Four neutrons in the 0h11/2 shell with J = 0 and J = 2 pairing: bounds on the ground state

Four neutrons occupy one j = 11/2 orbit, a finite basis of 12 states, as in the simplest model of ¹²⁴Sn on a ¹²⁰Sn core. In MeV,
H = −n₀ − n₂,
where n_J counts the pairs of angular momentum J = 0, 2, …, 10. Bound E, the lowest of the 33 levels with any total spin I.

After allowing for any numerical error, bounds are rounded outwards (lower ones down, upper ones up). Gaps and percentages come from the printed numbers.

⟨H⟩ depends only on the mean n_J ≥ 0, so minimizing it under any conditions that every state obeys bounds E from below. There are 4·3/2 = 6 pairs, so E ≥ 6·(−1) = −6. That minimum has n₀ = 6.

The square of the rank-k multipole operator (k = 1, …, 11) can't be negative. Recoupled into pairs, it is G_k = 4 + 2 Σ R_k(J) n_J ≥ 0, with R_k(J) = −12{11/2 11/2 J; 11/2 11/2 k} (a 6j symbol). With v particles unpaired (the seniority), the quasi-spin Casimir gives n₀ = (4 − v)(10 − v)/24. The levels divide into 1 with v = 0, 5 with v = 2 and 27 with v = 4, so n₀ ≤ 5/3.

Of these 12 inequalities the minimum violates seven. Each step imposes the violated one that raises the bound most. Only the closest runners-up are named, and bounds come from the unrounded minima.
1. G₁₁ = 4 − (58786 n₀ + 35530 n₂ + 10659 n₄ + 1463 n₆ + 77 n₈ + n₁₀)/29393 is −8 there. Imposing G₁₁ ≥ 0 gives E ≥ −3.31, at n₂ ≈ 3.31 and n₁₀ ≈ 2.69. In its place, G₁ (which was −8.0) would give −3.60, G₃ (which was −8.0) would give −4.79 and G₅ (which was −8.0) would give no gain.
2. G₃ = 4 − (6006 n₀ + 3198 n₂ − 1058 n₄ − 2730 n₆ + 294 n₈ + 2574 n₁₀)/3003 is −1.83 there. Imposing G₃ ≥ 0 gives E ≥ −3.31, at n₂ ≈ 3.30, n₈ ≈ 2.41 and n₁₀ ≈ 0.287.
3. G₁ = 4 − (286 n₀ + 262 n₂ + 206 n₄ + 118 n₆ − 2 n₈ − 154 n₁₀)/143 is −1.7 there. Imposing G₁ ≥ 0 gives E ≥ −2.95, at n₂ = 165/56, n₆ ≈ 0.994 and n₁₀ ≈ 2.06. In its place, G₈ (which was −0.54) would give −3.27.
Now all 12 hold, and G₁₁ is no longer tight. The linear program's multipliers give a certificate, in which no term after the first is negative in this sector. Using Σ n_J = 6,
H = −165/56 + (3/8) n₀ + (121/312) n₄ + (57/728) n₈ + (11/32) G₃ + (143/448) G₁ ≥ −165/56.
Leaving out one group at a time, the linear program falls to −6.00 without the odd-rank G_k, and can spare seniority or the even-rank G_k.

Trial states in this sector bound E from above. The one of seniority 0, with n_J ≈ 1.67, 0.33, 0.60, 0.87, 1.13, 1.40, gives E ≤ −1.99. The best vector in 33 determinants (6 ms), with n_J ≈ 1.59, 0.49, 0.16, 0.93, 1.85, 0.98, gives E ≤ −2.08. The best vector's excess of 0.87 MeV over −2.95 comes from the certificate's terms (multiplier times value in the unrounded state), led by (3/8)·1.59 for n₀ (69%), (57/728)·1.85 for n₈ (17%), (121/312)·0.163 for n₄ (7%) and (11/32)·0.177 for G₃ (7%).

For O of the form a†a†a† (T1) or a†a†a (T2), the three-body terms of O†O + OO† ≥ 0 cancel, which leaves 28 matrix conditions on the n_J, of size ≤ 6. Step 3 violates eleven, above all T2 at rank 5/2. That one implies −34 n₀ − 61 n₂ + 229 n₄ + 47 n₆ + 54 n₈ − 26 n₁₀ ≥ 0, where step 3 has −187, and this cut alone gives −2.63. With all 28, a minimum (uncertified) has n_J ≈ 0.00, 2.26, 0.53, 1.10, 0.29, 1.82.
conditions | E ≥ | gap | time
sum rules | −6.00 | 256% | <1 ms
linear program | −2.95 | 57% | <1 ms
+ T1 | −2.95 | 57% | 10 ms
+ T2 | −2.27 | 12% | 40 ms
Gaps to the upper bound are shares of the 1.53 MeV of binding below −0.55, the mean energy of all states. So −2.27 ≤ E ≤ −2.08 MeV, with the lower bound from the T2 row, whose own certificate isn't printed.

At fixed I, Σ J(J + 1) n_J is fixed too, and each spin gets its own two lower bounds and upper bound. Here are eight of them.
I | levels | linear program | + T1, T2 | E ≤
0 | 2 | −2.95 | −2.24 | −2.08
2 | 3 | −2.90 | −2.26 | −1.98
3 | 1 | −2.84 | −2.22 | −0.59
4 | 4 | −2.77 | −2.17 | −1.92
5 | 2 | −2.68 | −2.10 | −0.99
6 | 4 | −2.58 | −2.02 | −1.57
7 | 2 | −2.45 | −1.91 | −1.01
8 | 4 | −2.31 | −1.77 | −1.46
The ground state lies at or below −2.08. Run on all 15 possible spins, listed or not, the linear program leaves I ≤ 9 for it, the least bound among the rest being −1.97 at I = 10. Adding T1 and T2 leaves I ≤ 5, the least bound among the rest being −2.02 at I = 6. The least of all the spins' bounds, at I = 2, sharpens the result to E ≥ −2.26 MeV.